Two electrons in an elliptic quantum dot

Two electrons in a trap with frequencies 1 and 2.5 have the relative Hamiltonian H = p² + ¼[x² + 6.25y²] + λ/r on ℝ², in oscillator units, with λ = 14. E₁ ≤ E₂ ≤ … are its triplet levels that are even in x and odd in y.

Bounds, including ρ, are rounded outwards (lower ones down, upper ones up). Gaps come from the printed numbers.

At λ = 0, the levels (i + ½) + 2.5(j + ½), with i even and j odd, begin with 4.25 at (0, 1), 6.25 at (2, 1), 8.25 at (4, 1), 9.25 at (0, 3), 10.25 at (6, 1), 11.25 at (2, 3), 12.25 at (8, 1), 13.25 at (4, 3), 14.25 at (0, 5), 14.25 at (10, 1) and 15.25 at (6, 3). The tangent 14/r ≥ 21/3.05 − 7r²/3.05³ takes 0.986867 off each squared trap frequency, leaving modes 0.11460 and 2.29415. So E₁ ≥ 10.383 from 6.88525 + 0.5 × 0.11460 + 1.5 × 2.29415 and E₂ ≥ 10.612 from 6.88525 + 2.5 × 0.11460 + 1.5 × 2.29415.

Trial functions are rᵏ sin lθ exp(−0.4r²), with θ the angle from the x axis and |l| ≤ k ≤ D. H sends rᵏ to (l² − k²)rᵏ⁻² + λrᵏ⁻¹ + (1.6k + 1.6)rᵏ + (0.9225 − 1.3125 cos²θ)rᵏ⁺², and between l = 1, 3 and 5, cos²θ has diagonal 1/4, 1/2, 1/2 and couplings 1/4 and 1/4.

Levels rise with λ, and if Eₙ₊₁ ≥ ρ, a state with mean η < ρ and variance σ² proves Eₙ ≥ η − σ²/(ρ − η). So start from E₁₁ ≥ 15.25, and raise λ while the Ritz value of E₁₀ (D = 28) stays under that.
λ | Ritz values just below η | η − σ²/(ρ − η) | from here on
1.5 | 11.94, 12.78, 13.82, 14.74 | 15.1616 − (1.2×10⁻⁶)/(15.25 − 15.1616) | E₁₀ ≥ 15.161
2.5 | 11.23, 12.41, 13.13, 14.20 | 15.0607 − 0.00027/(15.161 − 15.0607) | E₉ ≥ 15.058
4.5 | 11.84, 12.13, 13.32, 13.84 | 14.9528 − (2.2×10⁻⁵)/(15.058 − 14.9528) | E₈ ≥ 14.952
7.25 | 11.35, 12.88, 13.39, 14.47 | 14.8934 − (2.7×10⁻⁵)/(14.952 − 14.8934) | E₇ ≥ 14.892
8.25 | 10.51, 11.79, 13.25, 13.80 | 14.8422 − (4.2×10⁻⁵)/(14.892 − 14.8422) | E₆ ≥ 14.841
10.75 | 10.06, 11.57, 12.88, 14.17 | 14.7488 − (4.2×10⁻⁷)/(14.841 − 14.7488) | E₅ ≥ 14.748
12 | 10.50, 12.05, 13.41 | 14.6371 − (1.1×10⁻⁵)/(14.748 − 14.6371) | E₄ ≥ 14.637

At λ = 14, take ρ = 14.637. On the lowest three Ritz vectors, each negative eigenvalue μ of H − ρ against (H − ρ)² gives one of Lehmann's lower bounds ρ + 1/μ, from E₃ down. E₁'s gap is relative to its Coulomb shift 6.94.
D | functions | E₃ | E₂ | E₁ | σ² for E₁ | gap | time
4 | 6 | [11.78, 17.42] | ≤ 15.139 | ≤ 12.407 | 3.1 | – | 7 ms
6 | 12 | [12.11, 15.65] | [9.35, 13.95] | ≤ 11.605 | 1.8 | – | 9 ms
8 | 20 | [12.59, 14.96] | [11.01, 13.27] | ≤ 11.305 | 0.80 | – | 10 ms
12 | 42 | [12.94, 14.35] | [11.23, 12.82] | [10.50, 11.20] | 0.062 | 10% | 40 ms
16 | 72 | [13.87, 14.22] | [12.751, 12.773] | [11.18585, 11.18643] | 0.0018 | 0.0084% | 40 ms
24 | 156 | [14.20686, 14.20727] | [12.7702568, 12.7702644] | [11.186337219, 11.186337317] | 3.4×10⁻⁷ | 1.4×10⁻⁶% | 0.10 s
Neither 6.25 nor 10.612 could have served as Temple's ρ for E₁. E₁'s trial state has weights 0.1606, 0.4856, 0.2629, 0.0739, 0.0145, 0.0022, 0.0003 in l = 1, 3, 5, 7, 9, 11, 13, and under 0.0001 in each other l.